A ring of 24 squares around 1/6 of a flux quantum

· A · B C ·
· D E F G H
I J K ○ L M
N O P Q R ·
S T U V W ·
· · · · X ·

A flux f = 1/6 threads the hole ○, and the lettered unit squares are field-free, with Neumann walls. Bound the lowest eigenvalue λ₁ of the continuum magnetic Laplacian.

Bounds, including those on the difference between two levels, are rounded outwards (lower ones down, upper ones up). Gaps and that difference come from the printed bounds.

For an upper bound, let ψ have constant modulus, and let its phase change only across the strips from the hole to the outside: BF, LM and QV of length 2; IJK of length 3. They add like resistors, to Σ1/length = 11/6, so λ₁ ≤ (π/3)²/(24×11/6) ≤ 0.0250.

From below, split ψ into its means on the squares and a remainder, which costs at least π². That gives 1/λ₁ ≤ 1/a + 1/π², where a is the lowest level of the squares' graph Laplacian, with the phase π/3 on PQ and UV. Less 0.00754, that matrix has these Gaussian pivots:

square | neighbours | diagonal | pivot
A | D | 0.99246 | 0.992
B | C F | 1.99246 | 1.992
C | B G | 1.99246 | 1.491
D | A E J | 2.99246 | 1.985
E | D F K | 2.99246 | 2.489
F | B E G | 2.99246 | 1.920
G | C F H L | 3.99246 | 2.391
H | G M | 1.99246 | 1.574
I | J N | 1.99246 | 1.992
J | D I K O | 3.99246 | 2.853
K | E J P | 2.99246 | 1.904
L | G M R | 2.99246 | 2.444
M | H L | 1.99246 | 0.687
N | I O S | 2.99246 | 2.374
O | J N P T | 3.99246 | 2.890
P | K O Q U | 3.99246 | 2.850
Q | P R V | 2.99246 | 2.642
R | L Q W | 2.99246 | 1.772
S | N T | 1.99246 | 1.442
T | O S U | 2.99246 | 1.498
U | P T V | 2.99246 | 1.448
V | Q U W | 2.99246 | 1.377
W | R V X | 2.99246 | 1.008
X | W | 0.99246 | 0.00017

All 24 are positive, so a > 0.00754 and λ₁ ≥ 0.00753. On Crouzeix–Raviart triangles of diameter h:

h | edges | Liu's bound | linear Ritz | gap/Ritz | time
1 | 159 | 0.0082 | 0.0110 | 25% | 30 ms
1/2 | 606 | 0.0089 | 0.0101 | 12% | 50 ms
1/4 | 2364 | 0.00929 | 0.00973 | 4.5% | 90 ms
1/8 | 9336 | 0.00942 | 0.00960 | 1.9% | 0.5 s

Given Liu's bound on a higher level, Lehmann–Goerisch with quartic elements encloses two.

f | graph bound | given | λ₁ | λ₂ | strips' bound
1/10 | 0.00273 | λ₃ ≥ 0.34 | 0.003456 to 0.003457 | 0.2240 to 0.2241 | π²/1100 ≤ 0.00898
1/6 | 0.00753 | λ₃ ≥ 0.356 | 0.009506 to 0.009508 | 0.2048 to 0.2049 | π²/396 ≤ 0.0250
1/5 | 0.0106 | λ₃ ≥ 0.364 | 0.01359 to 0.01360 | 0.1940 to 0.1941 | π²/275 ≤ 0.0359
3/10 | 0.0234 | λ₃ ≥ 0.389 | 0.02957 to 0.02958 | 0.1605 to 0.1606 | 9π²/1100 ≤ 0.0808
2/5 | 0.0388 | λ₃ ≥ 0.407 | 0.04893 to 0.04895 | 0.1297 to 0.1298 | 4π²/275 ≤ 0.144
9/20 | 0.0455 | λ₃ ≥ 0.413 | 0.05737 to 0.05738 | 0.1184 to 0.1185 | 81π²/4400 ≤ 0.182
1/2 | 0.0485 | λ₃ ≥ 0.414 | 0.06105 to 0.06106 | 0.1137 to 0.1138 | π²/44 ≤ 0.225

At f = 1/2 they avoid crossing by 0.0526 to 0.0528, and the lower quartic state has these probabilities, in percent and uncertified:

   ·  5.9    ·  0.7  0.3    ·
   ·  5.7  3.7  1.0  0.1 <0.1
 7.5  6.4  5.0    ○  0.4  0.2
 7.8  7.1  5.9  4.2  2.4    ·
 8.1  7.4  6.3  5.0  4.1    ·
   ·    ·    ·    ·  4.8    ·